Partition function of an Ising spin glass on the complete bipartite graph K(4,6)

Spins σ = ±1 on sites a to j have H = −ΣJσσ′ over 24 bonds.
J = 1: ae, af, ag, ah, be, bf, bg, bh, bi, bj, ce, cf, cg, ch, de, df, dg, dh, di, dj
J = −1: ai, aj, ci, cj
Bound ln Z at kT = 2.

Bounds are rounded outwards (lower ones down, upper ones up), and the gaps between them come from the printed numbers.

As a trial state, keep only the tree ah, ai, aj, bf, ce, cf, cg, ch, df. Correlations multiply along it, with t = tanh(1/2) = 0.4621, so the other bonds' J⟨σσ⟩ are: ae via hc, t³; af via hc, t³; ag via hc, t³; be via fc, t³; bg via fc, t³; bh via fc, t³; bi via fcha, −t⁵; bj via fcha, −t⁵; ci via ha, t³; cj via ha, t³; de via fc, t³; dg via fc, t³; dh via fc, t³; di via fcha, −t⁵; dj via fcha, −t⁵. Gibbs–Bogoliubov adds (11t³ − 4t⁵)/T to 10 ln 2 + 9 ln cosh(1/2), so ln Z ≥ 8.513. Retuning the tree's correlations gives 10.182, with cf moving most, to 0.999.

If a random tree contains each bond with probability ρ, then H is the mean of tree models with couplings J/ρ, and convexity bounds ln Z from above. With the three trees
ah, be, bf, bg, bj, ch, ci, de, di
ae, ag, bi, ce, cf, ch, ci, cj, df
ae, af, ai, aj, bh, cg, dg, dh, dj
equally likely, ln Z ≤ 10 ln 2 + 2 ln cosh(3/4) + 7 ln cosh(3/2) ≤ 13.437. Over all 221,184 spanning trees, ρ is the effective resistance: 3/8 on every bond. That gives 13.298.

Any n sites can hold Σρ ≤ n − 1, and within that limit the best ρ evens out |J|/ρ. The densest part is the whole graph, with Σ|J| = 24 for nine tree bonds. So ln Z ≤ 10 ln 2 + 9 ln cosh(4/3) ≤ 13.298, whatever the signs.

Splitting Z by the relative signs of some spins merges them into one, which feels the sum of their fields. Each line bounds one branch's ln Z with its own best ρ, after any constant ΣJσσ′/T among the merged spins.
a = b: field 2e + 2f + 2g + 2h; 9 ln 2 + 6 ln cosh(4/3) + 2 ln cosh(1) ≤ 11.351
a = −b: field −2i − 2j; 9 ln 2 + 8 ln cosh(1) ≤ 9.709
a = b = c: field 3e + 3f + 3g + 3h − i − j; 8 ln 2 + 5 ln cosh(8/5) + 2 ln cosh(1) ≤ 11.147
a = b = −c: field e + f + g + h + i + j; 8 ln 2 + 7 ln cosh(6/7) ≤ 7.853
a = −b = c: field e + f + g + h − 3i − 3j; 8 ln 2 + 2 ln cosh(3/2) + 5 ln cosh(1) ≤ 9.425
a = −b = −c: field −e − f − g − h − i − j; 8 ln 2 + 7 ln cosh(6/7) ≤ 7.853
a = b = c = d: field 4e + 4f + 4g + 4h; 7 ln 2 + 4 ln cosh(2) ≤ 10.1521
a = b = c = −d: field 2e + 2f + 2g + 2h − 2i − 2j; 7 ln 2 + 6 ln cosh(1) ≤ 7.4548
a = b = −c = d: field 2e + 2f + 2g + 2h + 2i + 2j; 7 ln 2 + 6 ln cosh(1) ≤ 7.4548
a = b = −c = −d: field 0; 7 ln 2 ≤ 4.8521
a = −b = c = d: field 2e + 2f + 2g + 2h − 2i − 2j; 7 ln 2 + 6 ln cosh(1) ≤ 7.4548
a = −b = c = −d: field −4i − 4j; 7 ln 2 + 2 ln cosh(2) ≤ 7.5021
a = −b = −c = d: field 0; 7 ln 2 ≤ 4.8521
a = −b = −c = −d: field −2e − 2f − 2g − 2h − 2i − 2j; 7 ln 2 + 6 ln cosh(1) ≤ 7.4548
The table sums Z over the branches, giving each its own retuned tree for the lower bound. The spins are picked greedily for the upper bound, in an untimed search. Gaps are relative to ln Z − 10 ln 2, which by enumeration is 3.521.
spins merged | ln Z ≥ | ln Z ≤ | gap | time
ab | 10.314 | 11.528 | 34% | 0.08 s
abc | 10.379 | 11.373 | 28% | 0.1 s
abcd | 10.452 | 10.453 | 0.028% | 0.02 s

Of 90 rings of 4 bonds, 32 are frustrated. Enumeration gives the levels −16 (×8), −12 (×8), −8 (×112), −4 (×120), … and ln Z = 10.452. Bethe's choice ρ = 1 gives 9.814, which the bounds already show to be too low. At other temperatures, without branching, ln Z is bounded as follows.
T | tree ≥ | exact | reweighted ≤
8 | 7.00 | 7.12 | 7.43
4 | 7.28 | 7.76 | 8.80
1 | 18.08 | 18.10 | 24.74
1/2 | 34.07 | 34.08 | 48.70